Lower bounds from smaller clusters, for a negative biexciton with hole masses 3 and 2 and electron masses 10, 5 and 1 in a plane

Five point charges move in a continuous plane, with H = Σ pᵢ²/2mᵢ + Σᵢ<ⱼ qᵢqⱼ/rᵢⱼ and ħ = 1. Particles 1 to 5 have charges −1, −1, +1, +1, −1 and masses 10, 5, 3, 2, 1. E is the bottom of the spectrum, at zero total momentum. Labels such as 13 name groups of particles. Bound E by splitting H.

Bounds are rounded outwards (lower ones down, upper ones up). Gaps, and percentages of them, come from the printed numbers.

If H is split into pieces, E is at least the sum of their ground energies. An attraction −g/r with kinetic energy νk²/2, where the momentum k is conjugate to the separation, has the ground energy −2g²/ν. An isolated pair has ν = 1/mᵢ + 1/mⱼ:
attracting pairs | g | ν | energy alone
13 | 1 | 13/30 | −60/13
14 | 1 | 0.6 | −10/3
23 | 1 | 8/15 | −3.75
24 | 1 | 0.7 | −20/7
35 | 1 | 4/3 | −1.5
45 | 1 | 1.5 | −4/3

Drop the repulsions (12, 15, 25, 34) and divide each particle's kinetic energy equally among its attractions. Rounded down, the pairs get ν₁₃ = 0.1611; ν₁₄ = 0.2166; ν₂₃ = 0.2111; ν₂₄ = 4/15; ν₃₅ = 11/18; ν₄₅ = 2/3, so E ≥ −2[1/0.1611 + 1/0.2166 + 1/0.2111 + 1/(4/15) + 1/(11/18) + 1/(2/3)] ≥ −44.896. Better, particle 1 gives 0.7 to 13 and 0.3 to 14; 2 gives 0.82 to 23 and 0.18 to 24; 3 gives 0.64 to 13 and 0.36 to 23; 4 gives 0.51 to 14 and 0.49 to 24; 5 gives 0.5 to 35 and 0.5 to 45. Then ν₁₃ = 0.2833; ν₁₄ = 0.285; ν₂₃ = 0.284; ν₂₄ = 0.281; ν₃₅ = ν₄₅ = 0.5, and E ≥ −2[1/0.2833 + 1/0.285 + 1/0.284 + 1/0.281 + 2 × 1/0.5] ≥ −36.237.

At zero total momentum p₁ can be eliminated, and any combination Σcₙpₙ with cⱼ − cᵢ = 1 (and c₁ = 0) is conjugate to the separation of i and j. A semidefinite program picks
k₁₃ = 0.447p₂ + p₃ + 0.267p₄ + 0.42p₅, ν₁₃ = 0.329
k₁₄ = 0.329p₂ + 0.187p₃ + p₄ + 0.347p₅, ν₁₄ = 0.393
k₂₃ = −0.562p₂ + 0.438p₃ − 0.159p₄ − 0.016p₅, ν₂₃ = 0.37
k₂₄ = −0.419p₂ − 0.11p₃ + 0.581p₄ + 0.033p₅, ν₂₄ = 0.422
k₃₅ = −0.002p₂ − 0.13p₃ + 0.051p₄ + 0.87p₅, ν₃₅ = 0.697
k₄₅ = −0.006p₂ + 0.032p₃ − 0.196p₄ + 0.804p₅, ν₄₅ = 0.718
To three decimals, Σνk² is 0.299p₂² + 0.431p₃² + 0.598p₄² + 1.098p₅² + 0.199p₂·p₃ + 0.199p₂·p₄ + 0.199p₂·p₅ + 0.199p₃·p₄ + 0.198p₃·p₅ + 0.2p₄·p₅, and twice the kinetic energy is 0.3p₂² + 0.433p₃² + 0.6p₄² + 1.1p₅² + 0.2p₂·p₃ + 0.2p₂·p₄ + 0.2p₂·p₅ + 0.2p₃·p₄ + 0.2p₃·p₅ + 0.2p₄·p₅. Unrounded, the latter minus the former is positive semidefinite. So E ≥ −2[1/0.329 + 1/0.393 + 1/0.37 + 1/0.422 + 1/0.697 + 1/0.718] ≥ −26.968.

A triple can also keep part of a repulsion. Each takes a positive part of the kinetic form, which fixes its three ν (rounded here, with their shares of the isolated values; the rest of each is spent in triples that lack that pair). Its energy is at least inf (hφ)/φ for its Hamiltonian h and any φ > 0 (Barta). Here log φ is a polynomial of 255 terms in compactified distances, and Bernstein expansions verify the infimum. With optimized shares:
134: potential −0.37/r₁₃ − 0.43/r₁₄ + 0.53/r₃₄, with ν₁₃ = 0.1393 (32%), ν₁₄ = 0.1882 (31%), ν₃₄ = 0.0543 (6.5%). Its pair 14 alone would have −1.965, and the triple is above −1.9977.
234: potential −0.31/r₂₃ − 0.35/r₂₄ + 0.47/r₃₄, with ν₂₃ = 0.1451 (27%), ν₂₄ = 0.1850 (26%), ν₃₄ = 0.0144 (1.7%). Its pair 24 alone would have −1.324, and the triple is above −1.3393.
123: potential −0.4/r₁₃ − 0.47/r₂₃ + 0.61/r₁₂, with ν₁₃ = 0.1662 (38%), ν₂₃ = 0.2236 (42%), ν₁₂ = 0.0166 (5.5%). Its pair 23 alone would have −1.976, and the triple is above −1.9975.
135: potential −0.23/r₁₃ − 0.56/r₃₅ + 0.51/r₁₅, with ν₁₃ = 0.09512 (22%), ν₃₅ = 0.52699 (40%), ν₁₅ = 0.22712 (21%). Its pair 35 alone would have −1.190, and the triple is above −1.2102.
235: potential −0.22/r₂₃ − 0.44/r₃₅ + 0.43/r₂₅, with ν₂₃ = 0.1031 (19%), ν₃₅ = 0.3991 (30%), ν₂₅ = 0.1759 (15%). Its pair 35 alone would have −0.9702, and the triple is above −0.9858.
124: potential −0.32/r₁₄ − 0.35/r₂₄ + 0.39/r₁₂, with ν₁₄ = 0.1882 (31%), ν₂₄ = 0.2185 (31%), ν₁₂ = 0.0096 (3.2%). Its pair 24 alone would have −1.121, and the triple is above −1.3387.
145: potential −0.25/r₁₄ − 0.48/r₄₅ + 0.49/r₁₅, with ν₁₄ = 0.1307 (22%), ν₄₅ = 0.4637 (31%), ν₁₅ = 0.1457 (13%). Its pair 45 alone would have −0.9937, and the triple is above −1.0095.
245: potential −0.3/r₂₄ − 0.52/r₄₅ + 0.57/r₂₅, with ν₂₄ = 0.1660 (24%), ν₄₅ = 0.4959 (33%), ν₂₅ = 0.1424 (12%). Its pair 45 alone would have −1.091, and the triple is above −1.1092.
No attraction goes to 345. So E ≥ −1.9977 − 1.3393 − 1.9975 − 1.2102 − 0.9858 − 1.3387 − 1.0095 − 1.1092 ≥ −10.988.

From above, 300 correlated Gaussians give E ≤ −8.105, in ball arithmetic. Relative to that energy:
pieces | E ≥ | gap | seconds
pairs, equal shares | −44.896 | 454% | –
pairs, tuned shares | −36.237 | 347% | –
pairs, mixed momenta | −26.968 | 233% | 0.05
triples | −10.988 | 36% | 370
Thus −10.988 ≤ E ≤ −8.105, from the row for triples. Triples close 85% of the gap that pairs leave.

The rest is uncertified. The triples' own trial energies add up to −10.806, so up to about 6.3% of their gap comes from bounding them, and the rest from the splitting. With the repulsions dropped, the best triples would give about −25.4. In the Gaussian state the repulsion is 3.27 (12), 0.0448 (15), 0.0447 (25) and 3.14 (34), or 34% of the pairs' gap of 18.863. Each triple's mean in that state exceeds its bound. The last column is the loss, relative to |E|, of the best splitting without that triple and its copies.
triple | mean | excess, over all copies | loss without it
134 | −1.5388 | 0.4589 | 12%
234 | −0.8306 | 0.5087 | 8.9%
123 | −1.6496 | 0.3479 | 23%
135 | −0.9278 | 0.2824 | 8.0%
235 | −0.6630 | 0.3228 | 5.2%
124 | −0.9736 | 0.3651 | 11%
145 | −0.7009 | 0.3086 | 6.5%
245 | −0.8208 | 0.2884 | 7.1%

The relaxations' optimal ⟨1/r⟩, beside the Gaussian state's:
pairs | coupling | pairs' optimum | triples' optimum | Gaussians
12 | +1 | dropped | 2.2 | 3.27
13 | −1 | 12.2 | 6.7 | 7.38
14 | −1 | 10.2 | 5.5 | 4.93
15 | +1 | dropped | 0.94 | 0.0448
23 | −1 | 10.8 | 5.5 | 5.38
24 | −1 | 9.48 | 4.8 | 4.93
25 | +1 | dropped | 0.78 | 0.0447
34 | +1 | dropped | 1.7 | 3.14
35 | −1 | 5.74 | 2.4 | 0.0452
45 | −1 | 5.57 | 2.3 | 0.0454